Ground state of 16 particles with the inverse-cube repulsion 1/r³ on a cone

16 identical classical particles lie on the cone z = 2ρ, ρ ≤ 1 (ρ is the distance from the z axis). Each of the 120 pairs adds v = 1/r³, with r the straight-line distance. Enclose the lowest energy E₀ over all configurations.

Bounds are rounded outwards (lower ones down, upper ones up). Gaps come from the printed bounds.

The tangent in r² at r = 1.83 gives v ≥ 0.40793 − 0.073087r² (rounded outwards). All points lie in a ball of squared radius 1.5625, so Σ_pairs r² ≤ 400, and E₀ ≥ 19.7. A regular 16-gon at ρ = 1 has the distances 0.39, 0.765, 1.111, 1.414, 1.663, 1.848, 1.962, 2. Unrounded, they give v = 16.83, 2.230, 0.7289, 0.3536, 0.2175, 0.1585, 0.1325, 0.1250, so E₀ ≤ 332.

The best of 600 numerical descents (point group Cs), with its particles grouped by place on the meridian, and with distances and energies from the unrounded positions:
particles | ρ | z | azimuths φ (°) | nearest r | Σv within
1 | 0 | 0 | – | 0.754 | 0
2 | 0.34 | 0.67 to 0.69 | 40 220 | 0.682 | 3.152
4 | 0.646 | 1.292 | 90 172 267 350 | 0.78 to 0.79 | 6.356
9 | 1 | 2 | 0 40 79 120 159 200 239 280 320 | 0.679 | 35.277
Pairs between rows add 4.517 (1 with 2), 1.326 (1 with 3), 0.805 (1 with 4), 11.316 (2 with 3), 3.947 (2 with 4), 23.979 (3 with 4). The total, verified and rounded up, gives E₀ ≤ 90.68.

Let K(x, x′) = Σ_m K_m(s, s′) cos m(φ − φ′), s being the place on the meridian. If each K_m is a positive semidefinite form in a few functions of s, then Σ_ij K, with i = j included, is a sum of squares. Subtracting it and sharing the one-body terms among the pairs gives E₀ ≥ 120 min [v − 2K(x, x′) + W(x) + W(x′)] with W = −K(x, x)/15. With functions adapted to the trial configuration above, a semidefinite program picks K at sampled positions, and the minimum is then bounded rigorously on small cells that cover all positions. Its dual, the relaxed optimum, is a pair distribution that no configuration need have. The table gives its (uncertified) particle count and mean z in zones cut midway between the rows above. Gaps are relative to 16a|v′(a)| = 152, with a = 0.681 the median nearest distance.
functions for m = 0, 1, … | relaxed optimum | lower bound | gap | seconds
4 2 1 | 1.87 at ≈0, 1.34 at 0.89, 1.28 at 1.22, 11.51 at 2 | 51.0 | 26% | 5.3
5 3 2 1 1 | 1.25 at 0.04, 1.4 at 0.79, 3.34 at 1.2, 10.01 at 1.99 | 75.0 | 10% | 6.5
7 5 4 3 2 1 1 | 1 at ≈0, 1.92 at 0.69, 4.15 at 1.29, 8.93 at 2 | 88.23 | 1.6% | 8.6
10 8 6 5 4 4 3 2 1 1 | 1 at ≈0, 1.99 at 0.68, 4.5 at 1.31, 8.51 at 2 | 89.84 | 0.55% | 9.1
13 11 10 8 7 6 5 5 4 3 2 2 1 1 | 1 at ≈0, 1.99 at 0.68, 4.47 at 1.31, 8.54 at 2 | 89.98 | 0.46% | 22

A harmonic costs nothing on a thin ring where its own sum vanishes. On the trial's largest row, the unrounded angles give Σ_ij cos m(φ − φ′) = 0.0002, 0.0005, 0.0001, 0.005, 0.01, 0.0005, 0.01, 0.01, 80.9, 0.02, 0.01, 0.002, 0.05 for m = 1 to 13. Of the best kernel's gap of 0.70 (with shares from unrounded values), 51% is the trial's Σ_ij K, led by m = 0 (30%), m = 8 (9%) and m = 6 (6%). Passing from sampled positions to whole cells loses 11%, and the rest is pairs above the minimum.

The number n of particles with z < 1.625 is 7 in the trial and 7.46 in the best kernel's relaxed optimum. Once n is fixed, pairs with two, one or no particles there can have separate minima. For n = 7 a new kernel gives 21 × 0.46454 + 63 × 0.77798 + 36 × 0.88187 ≥ 90.51. One more kernel is made for n = 0 to 6 together and one for n = 8 to 16 together (68 s in all), and each n takes the best bound from any kernel, the earlier ones included:
n | E, at least
0 to 4 | 102.39
5 | 98.41
6 | 94.23
7 | 90.51
8 | 90.44
9 | 92.76
10 to 16 | 95.01
Bounds above 90.68 rule out all but n = 7 and 8 for a ground state. In all, 90.44 ≤ E₀ ≤ 90.68, a gap of 0.16% against the tangent's 47%.